H₅⁴⁺ as a centred square: a lower bound from the local energy of a combination of Slater functions

An electron moves around these fixed nuclei, with positions (x, y, z) in bohr:
  1: charge 1 at (0, 0, 0)
  2: charge 1 at (1.6, 0, 0)
  3: charge 1 at (0, 1.6, 0)
  4: charge 1 at (−1.6, 0, 0)
  5: charge 1 at (0, −1.6, 0)
E is the ground-state energy. In atomic units, without the constant repulsion between the nuclei, H = −∇²/2 + V, where V is the sum over the nuclei of −(charge)/(distance from the nucleus). Write Δ for ∇².
A variational calculation with many Gaussians gives E ≈ −2.9296 (computed). The task is to prove a lower bound without a basis set.

Terms that are alike share a coefficient, and are written as sums:
  Σ is over all the nuclei
  Σ_A is over nucleus 1
  Σ_B is over nuclei 2, 3, 4 and 5
  Σ_K is over the pairs (1, 2), (1, 3), (1, 4) and (1, 5), 1.6 apart
  Σ_L is over the pairs (2, 3), (2, 5), (3, 4) and (4, 5), 2.3 apart
Inside a sum, a is the electron's distance from the first nucleus and b from the second. So |∇a| = 1 and Δa = 2/a, and c = ∇a·∇b is the cosine of the angle between the directions to the two nuclei. Also r² = x² + y² + z².

For a positive function P, which may have cusps but no kink across a surface, the local energy of φ = P is
  W = Hφ/φ = V − ΔP/(2P).
For any state ψ, integration by parts gives ⟨ψ|H − W|ψ⟩ = ∫|∇ψ − ψ∇φ/φ|²/2 ≥ 0, so E ≥ inf W (Barta's inequality). If P is a linear combination of fixed functions, W ≥ a given bound is one linear constraint on the coefficients for each point, so the best bound comes from linear programs, and needs no integrals. Only a few constraints are active. Adding a multiple of f to P changes W at the rate ((V − W)f − Δf/2)/P. The sum of these rates, weighted by the active constraints' Lagrange multipliers, is the rate at which the best bound starts to change, so it gives the coefficient's sign. The exception is an f that outgrows P far away, as a negative coefficient would then make P negative. Limits are for ε → 0⁺. Where W diverges, the constraint is that its leading coefficient is not negative, and the rates are those of that coefficient. The rates use the printed coefficients. Multipliers and optimized values are only computed. The multipliers add up to 1, apart from those where W diverges, and negligible ones are left out. “Proved” means that P > 0 and W ≥ the bound were verified for all configurations by interval arithmetic on boxes, with 1/r as a coordinate far away, and with each pole bounded through its coefficient. Proved bounds are rounded down, and the gaps and their percentages come from the bounds and E as printed.

Far away, W tends to −k²/2 if P falls off as exp(−kr), so the bound can only approach E if k ≤ √(−2E) ≈ 2.42. Start with equal orbitals on all the nuclei, P = Σ(exp(−2a)). At a nucleus, W has a pole with coefficient 2/P minus the charge. For one nucleus of each kind:
  nucleus 1: P ≈ 1.163, coefficient 0.720
  nucleus 2: P ≈ 1.064, coefficient 0.880
No pole is negative, and E ≥ −3.81 is proved, which leaves a gap of 0.88 to the computed E. W is lowest at (0.6, 0.6, 0), 0.85 from nucleus 1, which is constraint (1).

Each new term comes from a scan of simple ones, with exponents and constants sized from the variational calculation. Every candidate in turn is added, with all the coefficients roughly optimized, and is set aside if that fails or makes them very large. One of the rest is picked by how close its bound comes to the computed E, with a penalty for a long formula. The other candidates shown are sampled afterwards, favouring those that gain, but leaving out any that beat it or nearly tie. Pairs of the candidates shown are tried too, though some may be skipped. A pair is kept only if it looks clearly better than those tried that include the term picked and have no tiny coefficient. The search also tries dropping a term that it added earlier. These tries are reported only when they are adopted.

Round 1. About 70 candidates are tried for a term βf, including these:
  f = Σ_K(exp(−1.5a − 1.5b)), Δf = Σ_K((−3/a − 3/b + 4.5 + 4.5c) exp(−1.5a − 1.5b)).
  f = Σ_L(exp(−2a − b) + exp(−a − 2b)), Δf = Σ_L((−4/a − 2/b + 5 + 4c) exp(−2a − b) + (−2/a − 4/b + 5 + 4c) exp(−a − 2b)).
  f = exp(−3√(3 + r²)), Δf = (9r²/(3 + r²) + 3r²/((3 + r²)√(3 + r²)) − 9/√(3 + r²)) exp(−3√(3 + r²)).
  f = Σ_K(exp(−a − b)), Δf = Σ_K((−2/a − 2/b + 2 + 2c) exp(−a − b)).
  f = Σ_B(exp(−2a)), Δf = Σ_B((4 − 4/a) exp(−2a)).
With all the coefficients optimized again:
  f | rate at (1) | best β | bound
  Σ_K(exp(−1.5a − 1.5b)) | 0.26 | 1.0 | −3.66
  Σ_L(exp(−2a − b) + exp(−a − 2b)) | 0.21 | 1.1 | −3.70
  exp(−3√(3 + r²)) | 0.010 | 150 | −3.40
  Σ_K(exp(−a − b)) | 0.83 | 18 | −3.14
  Σ_B(exp(−2a)) | −0.18 | −0.68 | −3.70
Keep Σ_K(exp(−a − b)), so that P = Σ(exp(−2a)) + β Σ_K(exp(−a − b)).
With β = 18, E ≥ −3.15 is proved, which leaves a gap of 0.22.
At the optimum, the active constraints are:
  (1) (0, 0, 0.9), 0.90 from nucleus 1: multiplier 0.99
  (2) (1.71, 0, 0), 0.11 from nucleus 2: multiplier 0.01

Round 2. About 70 candidates are tried for a term γf, including these:
  f = Σ_K(exp(−1.5a − 1.5b)).
  f = Σ_A(a exp(−3a)), Δf = Σ_A((2/a − 12 + 9a) exp(−3a)).
  f = Σ_A(a exp(−6a)), Δf = Σ_A((2/a − 24 + 36a) exp(−6a)).
  f = exp(−2√(3 + r²)), Δf = (4r²/(3 + r²) + 2r²/((3 + r²)√(3 + r²)) − 6/√(3 + r²)) exp(−2√(3 + r²)).
With all the coefficients optimized again:
  f | rates at (1), (2) | weighted sum | best γ | bound
  Σ_K(exp(−1.5a − 1.5b)) | −0.014, 0.022 | −0.014 | −4.5 | −3.027
  Σ_A(a exp(−3a)) | 0.0096, −0.020 | 0.0093 | 0.83 | −3.137
  Σ_A(a exp(−6a)) | −0.0050, −0.00025 | −0.0050 | −3.8 | −3.126
  exp(−2√(3 + r²)) | 0.0035, −0.013 | 0.0033 | 18 | −3.074
Keep Σ_K(exp(−1.5a − 1.5b)), so that P = Σ(exp(−2a)) + β Σ_K(exp(−a − b)) + γ Σ_K(exp(−1.5a − 1.5b)).
With γ = −4.5 and β = 7.1, E ≥ −3.027 is proved, which leaves a gap of 0.097.
At the optimum, the active constraints are:
  (1) (0, 0, 0.43), 0.43 from nucleus 1: multiplier 0.86
  (2) (0.5, 0, 0), 0.50 from nucleus 1: multiplier 0.14

Round 3. About 70 candidates are tried for a term δf, including these:
  f = Σ_L((a + b)² exp(−a − b)), Δf = Σ_L((4(a + b)/a − 2(a + b)²/a + 4(a + b)/b − 2(a + b)²/b + 4(1 + c) − 8(1 + c)(a + b) + 2(1 + c)(a + b)²) exp(−a − b)). It outgrows P far away, so δ ≥ 0.
  f = Σ_K(b exp(−2a)), Δf = Σ_K((2/b − 4b/a + 4b − 4c) exp(−2a)). It outgrows P far away, so δ ≥ 0.
  f = Σ_K((a + b)² exp(−a − b)), Δf = Σ_K((4(a + b)/a − 2(a + b)²/a + 4(a + b)/b − 2(a + b)²/b + 4(1 + c) − 8(1 + c)(a + b) + 2(1 + c)(a + b)²) exp(−a − b)). It outgrows P far away, so δ ≥ 0.
  f = Σ_L(exp(−2b)/(3 + a) + exp(−2a)/(3 + b)), Δf = Σ_L((−4/(a(3 + b)) + 4/(3 + b) − 2/(b(3 + b)²) + 4c/(3 + b)² + 2/(3 + b)³) exp(−2a) + (−4/(b(3 + a)) + 4/(3 + a) − 2/(a(3 + a)²) + 4c/(3 + a)² + 2/(3 + a)³) exp(−2b)).
  f = Σ_K((a − b)² exp(−a − b)), Δf = Σ_K((4(a − b)/a − 2(a − b)²/a − 4(a − b)/b − 2(a − b)²/b + 4(1 − c) + 2(1 + c)(a − b)²) exp(−a − b)).
With all the coefficients optimized again:
  f | rates at (1), (2) | weighted sum | best δ | bound
  Σ_L((a + b)² exp(−a − b)) | −0.58, −0.52 | −0.57 | no gain (meaning under about 1% of what is left to gain)
  Σ_K(b exp(−2a)) | 0.75, 0.17 | 0.67 | 0.099 | −2.997
  Σ_K((a + b)² exp(−a − b)) | −0.66, −0.70 | −0.67 | no gain
  Σ_L(exp(−2b)/(3 + a) + exp(−2a)/(3 + b)) | −0.046, −0.048 | −0.046 | −0.69 | −3.002
  Σ_K((a − b)² exp(−a − b)) | 0.40, 0.019 | 0.35 | 0.37 | −2.989
Keep Σ_K((a − b)² exp(−a − b)), so that P = Σ(exp(−2a)) + β Σ_K(exp(−a − b)) + γ Σ_K(exp(−1.5a − 1.5b)) + δ Σ_K((a − b)² exp(−a − b)).
With δ = 0.3, γ = −8.7 and β = 15, E ≥ −2.991 is proved, which leaves a gap of 0.061.

So far, P = Σ(exp(−2a)) + 15 Σ_K(exp(−a − b)) − 8.7 Σ_K(exp(−1.5a − 1.5b)) + 0.3 Σ_K((a − b)² exp(−a − b))
gives E ≥ −2.991. The gap is 2.1% of the binding energy, −E.

The search went further, and tried other values of k. Those steps are left out, as each gained little or was not proved, but they did lead to a better bound. The best one proved is E ≥ −2.984, which leaves a gap of 0.054, and comes from
  P = Σ(exp(−2a)) + 115 Σ_K(exp(−a − b)) − 60 Σ_K(exp(−1.5a − 1.5b)) + 4 Σ_K((a − b)² exp(−a − b)) + 3 Σ_B(exp(−3a)).